Weighted clusters for the spin-1/2 Heisenberg model on a six-coordinated trigonal net, J = (−1, 0.5)

Spins 1/2 sit on an infinite six-coordinated trigonal net. Its 3D cell has six sites (A1 to A6), and A2(−1,0,0) is A2 shifted by (−1,0,0) cells. Each cell's 18 bonds form two symmetry classes:
class 1, J₁ = −1: A1–A2, A1–A2(−1,0,0), A1–A5, A1–A5(−1,0,0), A2–A3, A2–A3(1,0,0), A3–A6(0,0,1), A3–A6(1,0,1), A4–A5(0,0,−1), A4–A5(−1,0,−1), A4–A6, A4–A6(1,0,0) (making one-dimensional strands)
class 2, J₂ = 0.5: A1–A6, A1–A6(0,1,0), A2–A4, A2–A4(1,−1,1), A3–A5(0,−1,0), A3–A5(0,−1,1) (making chains)
H = Σ J Sᵢ·Sⱼ counts each bond once, with ħ = 1. Bound the ground-state energy per site, e.

Bounds are rounded outwards (lower ones down, upper ones up), and a tiny safety margin can shift even round values. Unless stated otherwise, gaps and percentages come from the printed numbers.

Let c₁, c₂ be the means of ⟨S·S⟩ over each class. Then e = −2c₁ + 0.5 c₂. Adding angular momenta shows −c₁ ≥ −1/4 on a bond and 2c₂ ≥ −1 on a two-arm star (A1, A6, A6(0,1,0)). Multiplying by 2 and 0.25 and summing gives e ≥ −0.7500.

Any state bounds e from above. These repeat a unit along the given cell vectors, perhaps with commuting or disjoint gates on top, so that interval arithmetic can evaluate them on the infinite lattice.
optimized unit | repeated by | e ≤
18 unentangled spins | (1,0,0) (1,−2,1) (0,1,1) | −0.5625 + 10⁻⁶
18 spins with 54 commuting gates exp(−iθSᶻSᶻ), one a bond, in local axes | (1,0,0) (1,−2,1) (0,1,1) | −0.5707
one 16-site and one 2-site cluster | (1,0,0) (1,−2,1) (0,1,1) | −0.5692
one 16-site and one 2-site cluster joined by four 4-site and one 2-site gate | (1,0,0) (1,−2,1) (0,1,1) | −0.5711

For Anderson's cluster bound, spread one cell's total couplings, −12 for c₁ and 3 for c₂, over the matching terms in a cluster, to make an operator W. Averaged over its symmetry copies, ⟨W⟩ = 6e in the ground state, so e ≥ λ/6 for its lowest eigenvalue λ. The weights can be tuned, and other terms added with weights that cancel over equivalent places, since neither changes that average. These are six of 47 clusters tried with tuned weights, each the best trade-off of bound and simplicity in its size range, except V, picked as a weaker contrast:
I, A1 with two of its six neighbours and two further sites: A1, A6, A6(0,1,0), A4, A3(−1,1,−1)
II, a hexagon with two of its 20 neighbours: A1, A2, A3, A5(0,−1,0), A1(0,−1,0), A6, A2(−1,0,0), A4(0,−1,1)
III, a hexagon with five of its 20 neighbours: A1, A2, A3, A5(0,−1,0), A1(0,−1,0), A6, A2(−1,0,0), A4(0,−1,1), A4, A3(0,0,−1), A4(1,−1,1)
IV, A1 with its six neighbours and six further sites: A1, A5, A2(−1,0,0), A2, A5(−1,0,0), A6, A6(0,1,0), A4, A3(−1,1,−1), A4(−1,0,0), A3(0,1,−1), A5(−1,0,−1), A2(−1,1,−1)
V, a class-1 square with eight of its 16 neighbours and one further site: A1, A2, A3, A2(−1,0,0), A5, A6(0,0,1), A4(0,0,1), A5(−1,0,0), A6(1,0,1), A6, A5(0,−1,0), A4, A4(0,−1,1)
VI, a hexagon with eight of its 20 neighbours: A1, A2, A3, A5(0,−1,0), A1(0,−1,0), A6, A2(−1,0,0), A4(0,−1,1), A4, A3(0,0,−1), A4(1,−1,1), A5(−1,−1,0), A4(−1,0,0), A1(1,−1,0)

The table has certified lower bounds on e, with the number of free weights in brackets. The gap is from a row's best bound to the best trial state's energy, relative to that energy's magnitude, 0.5711.
cluster | sites | bonds by class | equal weights | tuned weights | added pair terms | added four-site terms | gap | seconds
I | 5 | 2+2 | −0.7030 | none free | none free | none free | 23% | <0.1
II | 8 | 6+4 | −0.6592 | −0.6388 (8) | −0.6209 (17) | −0.6164 (83) | 7.9% | 0.5
III | 11 | 9+7 | −0.6309 | −0.6251 (14) | −0.6051 (40) | not run | 6.0% | 2
IV | 13 | 12+8 | −0.6303 | −0.6210 (8) | −0.6015 (24) | not run | 5.3% | 3
V | 13 | 14+4 | −0.7134 | −0.6952 (7) | −0.6140 (23) | not run | 7.5% | 2
VI | 14 | 13+8 | −0.6229 | −0.6181 (19) | −0.5976 (70) | not run | 4.6% | 32
On VI, tuned weights close 9.3% of the gap from −0.6229 and added pair terms 40%. The 11 sites of III beat the 13 of V by 0.0089.

Number the sites of IV from 1 to 13. Each row's terms share its weight evenly.
for | terms | equal weight | mean in a ground state of that W | tuned weight
c₁ | 1–2, 1–3 | −2 | 0.229 | −1.5
c₁ | 1–4, 1–5 | −2 | 0.223 | −2.6
c₁ | 6–8, 7–9 | −2 | 0.232 | −3.2
c₁ | 6–10, 7–11 | −2 | 0.241 | −0.8
c₁ | 8–12, 9–13 | −2 | 0.243 | −2.3
c₁ | 10–12, 11–13 | −2 | 0.226 | −1.6
c₂ | 1–6, 1–7 | 0.75 | −0.329 | 1.2
c₂ | 2–11, 3–10 | 0.75 | −0.446 | 0.3
c₂ | 4–8, 5–9 | 0.75 | −0.407 | 0.7
c₂ | 8–13, 9–12 | 0.75 | −0.143 | 0.8
Equal weights let c₂ be −0.446 on 2–11 but −0.143 on the equivalent 8–13. Tuning gives these two terms the weights 0.15 and 0.40, and both means become −0.301 in a mixture of the tuned W's lowest states. For total Sᶻ = 1/2, 3/2, 5/2, 7/2, 9/2, W's lowest levels are −3.7260, −3.6346, −3.4855, −3.2823, −3.0252, and no other sector goes below the least of them. With these rounded weights, interval Cholesky factorization proves W ≥ −3.7261, so e ≥ −0.6211. The table's −0.6210 comes from a separate certificate, with the weights tuned to seven decimals.

That optimum still tells apart operators that the lattice makes equivalent. Added terms equalize the sets (a), (b) and (c) in turn, each the best of up to four tried, using seven of the 16 further free weights.
set | added terms | mean just before its turn | weight
(a) | S·S on 1–10, 1–11 | −0.169 | 0.36
(a) | S·S on 4–6, 5–7 | −0.323 | −0.69
(a) | S·S on 8–9 | −0.164 | 0.33
(b) | S·S on 1–8, 1–9 | −0.168 | 0.3
(b) | S·S on 2–7, 3–6 | −0.226 | −0.38
(b) | S·S on 8–11, 9–10 | −0.146 | 0.34
(b) | S·S on 12–13 | −0.268 | −0.26
(c) | S·S on 2–13, 3–12 | −0.149 | 0.19
(c) | S·S on 4–7, 5–6 | −0.176 | 0
(c) | S·S on 6–13, 7–12 | −0.186 | −0.19
The ten earlier weights are now −1.88, −3.18, −4.75, −0.12, −2.04, −0.03, 1.23, 0.09, 0.94, 0.74. With this rounding, W ≥ −3.6146, so e ≥ −0.6025, a gain of 0.0186. With unrounded weights, the three steps bring 75.3%, 21.2% and 3.5% of the gain. The table's −0.6015 comes from a separate certificate, with all 24 free weights tuned to seven decimals.

The best lower bound is the table's entry for VI with added pair terms, whose certificate isn't printed. So −0.5976 ≤ e ≤ −0.5711, which is 0.0086 to 0.0351 below the unentangled state's −0.5625. Diagonalizing 18 sites with periods (1,1,−1) (1,0,1) (1,−1,0) gives an uncertified −0.4496, which the upper bound rules out for the infinite lattice.
uncertified mean | optimum of cluster VI | best trial state | difference × coefficient in e
c₁ | 0.2440 | 0.2460 | −0.0040
c₂ | −0.2190 | −0.1582 | 0.0304
The last column adds up to 0.0264, which differs from cluster VI's gap of 0.0265 owing to rounding.

Retuning cluster IV, without added terms, at other values of J₂ gives these bounds, beside its uncertified means:
J₂ | e ≥ | c₁ | c₂
−0.1 | −0.5251 | 0.25 | 0.25
0.1 | −0.5192 | 0.25 | −0.20
0.3 | −0.5653 | 0.24 | −0.26
0.7 | −0.6851 | 0.22 | −0.34
0.9 | −0.7564 | 0.21 | −0.37
1.3 | −0.9150 | 0.19 | −0.42
Used as a trial state at another J₂, the original ground state has energy e + (c₂)(J₂ − 0.5), which can't be below that row's bound. Since e ≤ −0.5711, J₂ = 1.3 gives c₂ ≥ (−0.9150 + 0.5711)/0.8 ≥ −0.430 and J₂ = 0.1 gives c₂ ≤ (−0.5192 + 0.5711)/(−0.4) ≤ −0.129.